The head of the 3 ← 0 band of ⁷Li¹⁹⁷Au

For the ¹Σ⁺ state of ⁷Li¹⁹⁷Au, let ρ = r/(2.274 Å) > 0 be the scaled bond length and z = 1 − 1/ρ. At rotational quantum number J, in cm⁻¹,

H_J = 0.4812(−d²/dρ² + J(J + 1)/ρ²) + V, V = 115400z² − 64000z³ − 65000z⁴ − 20000z⁵ + 770000z⁶.

The constant B = 0.4812 belongs to the reduced mass 6.7747 u. V was fitted to CCSD(T)/def2-TZVPP energies from 1.92 to 2.90 Å (rms error 1 cm⁻¹ about its unrounded minimum) and made to keep a single well outside that range; the rounded numbers define H_J.

Its eigenvalues are E(v, J), v = 0, 1, …. The R branch has lines R(J) = E(3, J + 1) − E(0, J). Find a J at which they stop rising and turn back, and prove it. All claims are about this model, not about experiment.

Bounds, including derived ones, are rounded outwards (lower ones down, upper ones up). Widths come from the rounded bounds, not all of which are printed.

An uncertified grid solution has rotational constants B₀ = 0.47890 and B₃ = 0.46524. With m = J + 1 the lines are then near 1379.69 + 0.94414m − 0.01366m², highest at J ≈ 33.6. The centrifugal term −4Dm³, with D = 0.4812²/115400 = 2.01×10⁻⁶, moves this to 32.6, and the grid's own lines peak at J = 33. A proof needs opposite signs for

R(33) − R(32) = E(3, 34) − E(3, 33) − E(0, 33) + E(0, 32),
R(34) − R(33) = E(3, 35) − E(3, 34) − E(0, 34) + E(0, 33).

Upper bounds alone decide neither. Sharp lower bounds up to v = 3 need a rough one on v = 4. Sturm's theorem gives V ≥ 96000(z − 0.0008)² − 1 on z < 1. This Kratzer potential has the exact levels 96000·0.9992²·(1 − g/n²) − 1, with g = 96000/0.4812 = 199501.247 and n = v + ½ + √(g + (J + ½)²). Hence E(4, 32) ≥ 2391.3 (n = 452.336462), E(4, 33) ≥ 2421.7 (n = 452.410144), E(4, 34) ≥ 2453.1 (n = 452.486045) and E(4, 35) ≥ 2485.3 (n = 452.564166).

At J = 34, the 4 functions ρ^(485 + k) exp(−477ρ), k = 0, 1, 2, 3, have Ritz values θ = 802.0541, 1262.2145, 1716.7945, 2165.9073, rounded up. The residuals (H − θᵢ)φᵢ of the Ritz vectors have the Gram matrix

G ≈ [4.37384, −20.8215, −1.04704, −0.910333; −20.8215, 101.667, −21.2037, 17.6443; −1.04704, −21.2037, 278.020, −74.6798; −0.910333, 17.6443, −74.6798, 523.585].

The distances to 2453.1 are d = 1651.05, 1190.89, 736.306, 287.193. Lehmann's lower bounds are the eigenvalues of the matrix form of Temple's formula,

θᵢδᵢⱼ − Gᵢⱼ/√(dᵢdⱼ) ≈ [802.0514, 0.0148, 0.0009, 0.0013; 0.0148, 1262.1291, 0.0226, −0.0302; 0.0009, 0.0226, 1716.4168, 0.1624; 0.0013, −0.0302, 0.1624, 2164.0842],

namely E(0, 34) ≥ 802.0513, E(1, 34) ≥ 1262.1291, E(2, 34) ≥ 1716.4167 and E(3, 34) ≥ 2164.0842.

The table's first two rows take their upper bounds from ρ^485 to ρ^488, times exp(−477ρ), and each later row adds one power at either end. Widths of enclosures are relative to 2B = 0.9624, the spacing of lines near the band's origin. Bounds that are not printed are kept to 7 decimals. Lehmann's times leave out optimizing the Kratzer potential and the exponents.

lower bounds | width of E(0, 34) | width of E(3, 34) | R(33) − R(32) | R(34) − R(33) | time
Kratzer | 2320% | 13200% | [−150, 150] | [−149, 150] | 200 ms
Lehmann, 4 functions | 0.29% | 189% | [−1.9, 1.9] | [−1.9, 1.9] | 30 ms
Lehmann, 6 functions | 0.00025% | 183% | [−1.8, 1.8] | [−1.8, 1.8] | 40 ms
Lehmann, 8 functions | 1.0×10⁻⁵% | 0.13% | [0.0045, 0.0072] | [−0.0240, −0.0215] | 40 ms
Lehmann, 10 functions | 1.0×10⁻⁵% | 0.0080% | [0.00575, 0.00590] | [−0.02286, −0.02268] | 60 ms
Lehmann, 12 functions | 1.0×10⁻⁵% | 2.1×10⁻⁵% | [0.0058292, 0.0058298] | [−0.0227665, −0.0227658] | 60 ms

Both signs are first decided with 8 functions. The last row gives

J | E(0, J) | E(3, J + 1) | R(J)
32 | [738.4792478, 738.4792479] | [2134.1947678, 2134.1947680] | [1395.7155199, 1395.7155202]
33 | [769.7999775, 769.7999776] | [2165.5213270, 2165.5213272] | [1395.7213494, 1395.7213497]
34 | [802.0516695, 802.0516696] | [2197.7502528, 2197.7502531] | [1395.6985832, 1395.6985836]

So the R branch of ⁷Li¹⁹⁷Au turns back at J = 33, about 16.0 cm⁻¹ above the band's origin. The rigid estimate 33.6 is 1 line too late, and the corrected one, 32.6, names the right line.

Gaps and ratios use the printed bounds unless stated. Intermediate decimals and uncertified values are each rounded from full precision, but the formula for the lines and both estimates of J use the printed constants.